Ising model on the simple cubic lattice, with J₁, J₃, J₄ and J₅

The infinite simple cubic lattice consists of the integer points (x, y, z), with metric R² = x² + y² + z². Each site has a spin σ = ±1, and H = Σ J σᵢσⱼ, counting each pair once, with couplings labelled by symmetry class.

class | R² | example | pairs per site
1 | 1 | (0,0,0) to (1,0,0) | 3
3 | 3 | (0,0,0) to (1,1,1) | 4
4 | 4 | (0,0,0) to (2,0,0) | 3
5 | 5 | (0,0,0) to (2,1,0) | 12

Bound the ground-state energy per site, E₀, for (J₁, J₃, J₄, J₅) = (12, −2, 1, −1), (3, −2, 1, −1) and (−6, 3, 3, 1).

With spatial averages C = ⟨σᵢσⱼ⟩, the energy per site is E = 3J₁C₁ + 4J₃C₃ + 3J₄C₄ + 12J₅C₅. An inequality that holds in every state of a small cluster can be averaged over all the cluster's symmetry images. That makes it a linear constraint on these moments in any configuration, periodic or not. Below, a, b, c, … are the values on a cluster's sites, in order, and brackets give the classes of their pairs. Each step adds a constraint that the last optimum violates, and minimizes E again. The steps were picked from a wider search, with the final certificate known.

For (12, −2, 1, −1), E = 36C₁ − 8C₃ + 3C₄ − 12C₅. Term by term, E ≥ −59 at the moments (C₁, C₃, C₄, C₅) = (−1, 1, −1, 1).
On the straight row a (0,0,0), b (1,0,0), c (2,0,0) [ab, bc in class 1; ac in 4], ⟨(a+b+c)²⟩ = 3 + 4C₁ + 2C₄ ≥ 1, as the sum is odd, so L₁ = 1 + 2C₁ + C₄ ≥ 0. It was −2 at the last optimum; now linear programming gives E ≥ −53 at (−1, 1, 1, 1).
On the right triangle a (0,0,0), b (2,0,0), c (0,1,0) [ac in 1; ab in 4; bc in 5], (a−b+c)² ≥ 1 gives L₂ = 1 + C₁ − C₄ − C₅ ≥ 0. It was −2; now E ≥ −33 at (−1/3, 1, −1/3, 1).
On (0,0,0), (2,0,0), (1,1,1) [ac, bc in 3; ab in 4], (a+b−c)² ≥ 1 gives L₃ = 1 − 2C₃ + C₄ ≥ 0. It was −4/3; now E ≥ −29 at (−1, 1, 1, −1).
On the tetrahedron a (1,1,0), b (0,0,1), c (0,0,0), d (1,0,0) [bc, cd, da in 1; ab in 3], one of a = b, b ≠ c, c ≠ d, d ≠ a must fail. Their failure rates obey (1 − C₃)/2 + 3(1 + C₁)/2 ≥ 1, or L₄ = 2 + 3C₁ − C₃ ≥ 0. It was −2; now E ≥ −28 at (−1/2, 1/2, 0, 1/2).
On a (0,−1,0), b (−1,0,0), c (0,0,0), d (1,0,1), e (0,1,1) [ac, bc in 1; ab, cd, ce, de in a further class 2, with R² = 2; ad, be in 3; ae, bd in 5], ⟨(a+b+c−d−e)²⟩ = 5 + 4C₁ − 4C₃ − 4C₅ ≥ 1, so L₅ = 1 + C₁ − C₃ − C₅ ≥ 0. It was −1/2; now E ≥ −25 at (−3/5, 1/5, 1/5, 1/5).
On a (0,0,−1), b (0,−1,0), c (−1,0,0), d (0,0,0), e (1,1,0), f (1,0,1) [ad, bd, cd in 1; ab, ac, bc, de, df, ef in 2; ae, bf in 3; af, be, ce, cf in 5], ⟨(a+b+c+2d−e−f)²⟩ = 9 + 12C₁ − 4C₃ − 8C₅ ≥ 1, so L₆ = 2 + 3C₁ − C₃ − 2C₅ ≥ 0. It was −2/5; now E ≥ −23 at (−2/3, 0, 1/3, 0).
The certificate is E + 23 = 5L₁ + 2L₂ + 3L₄ + 5L₆, in which no term is negative. From above, a search of periodic cells suggests σ = −1 only where 2x + 2y + z ≡ 0, 1 mod 4 (4-site cell). Per cell 10 of 12, 8 of 16, 4 of 12 and 24 of 48 pairs are antiparallel, which matches the optimum, so E₀ = −23.
Relative to the ordering energy (a uniformly random configuration’s energy minus this one’s), 23, the gap went 157%, 130%, 43%, 26%, 22%, 8.7%, 0, and dropping one constraint reopens it to 35% (L₁), 8.7% (L₂), 26% (L₄) or 8.7% (L₆). For general couplings the multipliers are J₁ + 4J₃ + J₄ on L₁, J₁ + 4J₃ − 2J₄ on L₂, (J₁ − 4J₃ − 2J₄ + 12J₅)/2 on L₄ and (2J₄ − J₁ − 4J₃ − 12J₅)/2 on L₆. Varying J₄ alone, the proof holds for −4 ≤ J₄ ≤ 2. Below −4 the structure is beaten by σ = −1 only where x + y + z ≡ 0 mod 2 (2-site cell, rock-salt order), with moments (−1, −1, 1, −1).

For (3, −2, 1, −1), E = 9C₁ − 8C₃ + 3C₄ − 12C₅. With L₁ to L₆, E ≥ −15 at (0, 0, −1, 1).
On (0,0,0), (2,0,0), (1,2,0) [ab in 4; ac, bc in 5], (a+b−c)² ≥ 1 gives L₇ = 1 + C₄ − 2C₅ ≥ 0. It was −2; now E ≥ −32/3 at (−1/3, 1/3, −1/3, 1/3).
On a (0,0,−1), b (1,0,−1), c (2,0,−1), d (0,−1,0), e (1,−1,0), f (2,−1,0), g (0,0,0), k (1,0,0), l (2,0,0), m (0,1,0), o (1,1,0), p (2,1,0), r (0,0,1), s (1,0,1), t (2,0,1), add these lines, whose means follow the arrows:
  ag + bk + cl + dg + ek + fl + gm + gr + ko + ks + lp + lt → 12C₁
  −(ae + ao + bd + bf + bm + bp + ce + co + ds + er + et + fs + ms + or + ot + ps) → −16C₃
  ac + ar + bs + ct + df + dm + eo + fp + mp + rt − 2gl → 8C₄
  −(al + as + br + bt + cg + cs + dl + do + em + ep + fg + fo + gp + gt + lm + lr) → −16C₅
  ad + am + cf + cp + dr + ft + mr + pt − (ak + ck + dk + fk + km + kp + kr + kt) → 0, in class 2
Over 2¹⁵ states the least sum is −12, so L₈ = 3 + 3C₁ − 4C₃ + 2C₄ − 4C₅ ≥ 0. It was −4/3; now E ≥ −176/19 at (−5/19, 1/19, 3/19, 11/19).
On a (0,−1,−1), b (−1,0,−1), c (0,0,−1), d (1,0,−1), e (0,1,−1), f (−1,−1,0), g (0,−1,0), k (1,−1,0), l (−1,0,0), m (0,0,0), o (1,0,0), p (−1,1,0), r (0,1,0), s (1,1,0), t (0,−1,1), u (−1,0,1), v (0,0,1), w (1,0,1), β (0,1,1), add:
  2(cm + gm + lm + mo + mr + mv) + ac + ag + bc + bl + cd + ce + do + er + fg + fl + gk + gt + ko + lp + lu + os + ow + pr + rs + rβ + tv + uv + vw + vβ → 36C₁
  −(al + ao + bg + br + cf + ck + cp + cs + dg + dr + el + eo + fv + gu + gw + kv + lt + lβ + ot + oβ + pv + ru + rw + sv) → −24C₃
  ae + at + bd + bu + dw + eβ + fk + fp + ks + ps + tβ + uw − 2(cv + gr + lo) → 6C₄
  −2(ar + av + bo + bv + ct + cu + cw + cβ + dl + dv + eg + ev + fo + fr + gp + gs + gβ + kl + kr + ls + lw + op + ou + rt) → −48C₅
  ab + ad + af + ak + be + bf + bp + de + dk + ds + ep + es + ft + fu + kt + kw + pu + pβ + sw + sβ + tu + tw + uβ + wβ − 2(am + bm + dm + em + fm + km + mp + ms + mt + mu + mw + mβ) → 0, in class 2
Over 2¹⁹ states the least sum is −30, so L₉ = 5 + 6C₁ − 4C₃ + C₄ − 8C₅ ≥ 0. It was −24/19; now E ≥ −8 at (−1/2, 1/4, 0, 1/8).
The certificate is E + 8 = L₈ + L₉. Take σ = +1 everywhere. Per cell 0 of 3, 0 of 4, 0 of 3 and 0 of 12 pairs are antiparallel, and the moments are (1, 1, 1, 1), so E₀ = −8.
Relative to the ordering energy, 8, the gap went 88%, 33%, 16%, 0, and dropping one constraint reopens it to 9.4% (L₈) or 16% (L₉).

For (−6, 3, 3, 1), E = −18C₁ + 12C₃ + 9C₄ + 12C₅. With L₁ to L₉, E ≥ −51 at (1, −1, −1, −1).
On the sites of L₁, (a−b+c)² ≥ 1 gives L₁₀ = 1 − 2C₁ + C₄ ≥ 0. It was −2; now E ≥ −33 at (1, −1, 1, −1).
On the sites of L₂, (b+c−a)² ≥ 1 gives L₁₁ = 1 − C₁ − C₄ + C₅ ≥ 0. It was −2, but (1/3, −1, −1/3, −1) still reaches −33.
On the sites of L₃, (a+b+c)² ≥ 1 gives L₁₂ = 1 + 2C₃ + C₄ ≥ 0. It was −4/3; now E ≥ −25 at (1/3, −1/3, −1/3, −1).
On the sites of L₇, (a+b+c)² ≥ 1 gives L₁₃ = 1 + C₄ + 2C₅ ≥ 0. It was −4/3; now E ≥ −21 at (1/2, −1/2, 0, −1/2).
On a (1,1,−1), b (0,0,0), c (1,0,0), d (2,0,0), e (0,1,0), f (1,1,0), g (2,1,0), k (0,2,0), l (1,2,0), m (2,2,0), o (1,1,1), add:
  −(bc + be + cd + dg + ek + gm + kl + lm) − 5(af + cf + ef + fg + fl + fo) → −38C₁
  3(ab + ad + ak + am + bo + do + ko + mo) → 24C₃
  3(ao + bd + bk + dm + km) + cl + eg → 17C₄
  2(bg + bl + ck + cm + de + dl + em + gk) → 16C₅
  2(ce + cg + el + gl) + ac + ae + ag + al + co + eo + go + lo − 4(bf + df + fk + fm) → 0, in class 2
Over 2¹¹ states the least sum is −25, so L₁₄ = 25 − 38C₁ + 24C₃ + 17C₄ + 16C₅ ≥ 0. It was −14; now E ≥ −133/9 at (1/9, −17/27, 7/27, −17/27).
On the sites of L₈, add:
  −(ag + bk + cl + dg + ek + fl + gm + gr + ko + ks + lp + lt) → −12C₁
  ae + ao + bd + bf + bm + bp + ce + co + ds + er + et + fs + ms + or + ot + ps → 16C₃
  ac + ar + bs + ct + df + dm + eo + fp + mp + rt − 2gl → 8C₄
  al + as + br + bt + cg + cs + dl + do + em + ep + fg + fo + gp + gt + lm + lr → 16C₅
  ad + am + cf + cp + dr + ft + mr + pt − (ak + ck + dk + fk + km + kp + kr + kt) → 0, in class 2
Over 2¹⁵ states the least sum is −12, so L₁₅ = 3 − 3C₁ + 4C₃ + 2C₄ + 4C₅ ≥ 0. It was −50/27; now E ≥ −231/17 at (9/17, 1/34, 1/17, −7/17).
On the sites of L₉, add:
  −(ac + ag + bc + bl + cd + ce + do + er + fg + fl + gk + gt + ko + lp + lu + os + ow + pr + rs + rβ + tv + uv + vw + vβ) − 2(cm + gm + lm + mo + mr + mv) → −36C₁
  al + ao + bg + br + cf + ck + cp + cs + dg + dr + el + eo + fv + gu + gw + kv + lt + lβ + ot + oβ + pv + ru + rw + sv → 24C₃
  ae + at + bd + bu + dw + eβ + fk + fp + ks + ps + tβ + uw − 2(cv + gr + lo) → 6C₄
  2(ar + av + bo + bv + ct + cu + cw + cβ + dl + dv + eg + ev + fo + fr + gp + gs + gβ + kl + kr + ls + lw + op + ou + rt) → 48C₅
  ab + ad + af + ak + be + bf + bp + de + dk + ds + ep + es + ft + fu + kt + kw + pu + pβ + sw + sβ + tu + tw + uβ + wβ − 2(am + bm + dm + em + fm + km + mp + ms + mt + mu + mw + mβ) → 0, in class 2
Over 2¹⁹ states the least sum is −30, so L₁₆ = 5 − 6C₁ + 4C₃ + C₄ + 8C₅ ≥ 0. It was −22/17; now E ≥ −66/5 at (2/5, −1/10, −1/5, −1/4).
The certificate is E + 66/5 = (51/20)L₁₀ + (3/20)L₁₄ + (9/5)L₁₅ + (3/10)L₁₆. Take σ = −1 only where y − z ≡ 0, 1 mod 4 (4-site cell). Per cell 4 of 12, 8 of 16, 8 of 12 and 32 of 48 pairs are antiparallel, and the moments are (1/3, 0, −1/3, −1/3), so −66/5 ≤ E₀ ≤ −13. The gap, (3/20)·(4/3) = 1/5, comes from L₁₄ = 4/3. The search did not close it.
Relative to the ordering energy, 13, the gap went 292%, 154%, 154%, 92%, 62%, 14%, 4.5%, 1.5%, and dropping one constraint widens it to 4.2% (L₁₀), 10% (L₁₄), 5.7% (L₁₅) or 4.5% (L₁₆). The simpler choice of σ = −1 only where z ≡ 0 mod 2 (2-site cell) has moments (1/3, −1, 1, 1/3), so the certificate's nonzero terms are L₁₀ = 4/3, L₁₄ = 32/3, L₁₅ = 4/3 and L₁₆ = 8/3, and it lies (51/20)·(4/3) + (3/20)·(32/3) + (9/5)·(4/3) + (3/10)·(8/3) = 41/5 above the lower bound.

The searches whose results were kept took 4 s.